Antiferromagnetic spin-1 bosons on the ladder with unequal legs at filling 1

Each site of the infinite ladder with unequal legs (one leg of A sites and one of B sites) holds any number of spin-1 bosons, with Cartesian components a, b, c, total number n and total spin S. An A site (1/2 of all) has 2 AA bonds and 1 rung bond, and a B site has 2 BB bonds and 1 rung bond.
H = −Σ_AA K_ij − 2 Σ_BB K_ij − Σ_rung K_ij + Σ u_i, with K_ij = a_i†a_j + b_i†b_j + c_i†c_j + h.c. and u = 2n(n − 1) + 0.2(S² − 2n), to which B sites add 3n.
Bound e, the lowest energy per site at mean density ⟨n⟩ = 1.

Bounds and percentage ranges are rounded outwards (lower ends down, upper ends up). Gaps and other percentages come from the printed numbers.

Anderson's bound writes H as a sum of overlapping cluster Hamiltonians h, each at least its lowest level. A chemical potential handles the density: replacing u by v = u + 0.5n shifts e by 0.5. Each h conserves N = Σ n, so small N can be diagonalized (levels at or near the minimum are rounded down, to certified floors). For the tail of large N, h is bounded by a sum of one-site floors, since ±K_ij ≤ n_i + n_j, and S² ≥ 0 gives u ≥ −2.4n + 2n² before the shift on B.
An AA bond has h = −K₁₂ + (1/3)(v₁ + v₂). For N = 0…3 the lowest levels are 0, −0.833, −1.2033, −0.856. For whole n the floor is (2/3)n² − (49/30)n ≥ 0.6n − 1.8 on each end, so h ≥ 0.6N − 3.6, which is at least −1.2 from N = 4 on.
A BB bond has h = −2K₁₂ + 0.4(v₁ + v₂). For N = 0…3 the lowest levels are 0, −0.6, −0.6109, 0.26. For whole n the floor is 0.8n² − 1.56n ≥ n − 1.92 on each end, so h ≥ N − 3.84, which is at least 0.16 from N = 4 on.
A rung bond, from A to B, has h = −K₁₂ + (1/3)v₁ + 0.2v₂. For N = 0…3 the lowest levels are 0, −0.602, −0.7681, −0.358. For whole n the floor is (2/3)n² − (49/30)n ≥ 0.6n − 1.8 on A and 0.4n² − 0.78n ≥ 0.6n − 1.16 on B, so h ≥ 0.6N − 2.96, which is at least −0.56 from N = 4 on.
So e ≥ −0.5 + 1/2 × (−1.2033) + 1/2 × (−0.6109) + 1/2 × (−0.7681) ≥ −1.792.

Trial states bound e from above. The best Gutzwiller product of one-site states that was found has probabilities P(0), P(1), … ≈ 0.176, 0.536, 0.253, 0.033, 0.002, <0.001, … with a condensate amplitude of 1.00 on A, and 0.351, 0.470, 0.158, 0.020, 0.001, <0.001, … with a condensate amplitude of 0.90 on B. From its unrounded amplitudes, on-site energy 2.4334 and hopping −3.51336 give e ≤ −1.079. Products of clusters of 2 sites, holding 1/2 of the AA bonds and 1/2 of the BB bonds, give −1.106. Matrix-product states of bond dimension 2, 4 and 8 give −1.151, −1.182 and −1.189.

In the table, a cluster's bonds first have equal weights within a class, each with its share of its ends. Then each u, n and bond gets its own weight. The chemical potential is optimized for every entry. Sectors up to the listed N (lower for a row's smaller clusters) are certified one by one, on symmetric states, which hold the lowest level by Perron–Frobenius. A star is all the bonds at one site. Gaps from the reweighted bounds to −1.189 are relative to T = 3.54, the size of the hopping energy in the matrix-product state.
clusters | sites | N ≤ | states in the largest sector | e ≥ (equal) | e ≥ (reweighted) | gap | seconds
bonds | 2, 2, 2 | 11 | 4368 | −1.791 | −1.780 | 17% | 1
pairs of adjacent bonds of one class + rung bonds | 3, 3, 2 | 7 | 3312 | −1.591 | −1.549 | 10% | 0.9
stars | 4, 4 | 10 | 181974 | −1.415 | −1.400 | 6.0% | 110
4-rings | 4 | 8 | 37854 | −1.461 | −1.461 | 7.7% | 3

Once averaged over the lattice's symmetries, a state has the same ⟨n⟩, ⟨u⟩ and ⟨K⟩ throughout each class, and reweighting exploits that. The optimum of the equally weighted stars has these uncertified averages:
part | averages | its best share of the class's u or K
α: 1 A site of degree 3 | ⟨n⟩ = 1.09, ⟨u⟩ = 1.09 | 0.58
β: 2 A sites of degree 1 | ⟨n⟩ = 1.07, ⟨u⟩ = 0.94 | 0.29
γ: 1 B site of degree 1 | ⟨n⟩ = 0.78, ⟨u⟩ = 2.83 | 0.08
2 AA bonds α–β | ⟨K⟩ = 1.98 | 1.00
1 rung bond α–γ | ⟨K⟩ = 1.74 | 0.48
δ: 1 B site of degree 3 | ⟨n⟩ = 0.90, ⟨u⟩ = 3.54 | 0.60
ε: 2 B sites of degree 1 | ⟨n⟩ = 0.92, ⟨u⟩ = 3.51 | 0.32
ζ: 1 A site of degree 1 | ⟨n⟩ = 1.22, ⟨u⟩ = 1.28 | 0.13
2 BB bonds δ–ε | ⟨K⟩ = 1.77 | 1.00
1 rung bond δ–ζ | ⟨K⟩ = 1.93 | 0.52
After reweighting, ⟨u⟩ = 1.12 on A sites, ⟨u⟩ = 3.42 on B sites, ⟨K⟩ = 2.03 on AA bonds, ⟨K⟩ = 1.86 on rung bonds and ⟨K⟩ = 1.73 on BB bonds. Leaving the weights of n, of u or of the bonds unoptimized gives −1.405, −1.404 or −1.400. With all weights free, also making equivalent sites agree on every P(n) up to n = 4 adds nothing visible. Thus −1.400 ≤ e ≤ −1.189, and the Gutzwiller bound is too high by 3.1% to 9.1% of T.

With the hopping scaled by s, using reweighted pairs of adjacent bonds of one class + rung bonds:
s | e ≥ | Gutzwiller e ≤
1/4 | 0.937 | 1.184
1/2 | 0.168 (limited by the tail) | 0.547
3/4 | −0.661 (limited by the tail) | −0.229
5/4 | −2.492 | −1.979
3/2 | −3.462 | −2.913
2 | −5.419 | −4.852
As e is concave in s, the true hopping energy at s = 1 is at least (−5.419 + 1.189)/1 = −4.23 and at most (−1.189 − 0.937)/0.75 < −2.834.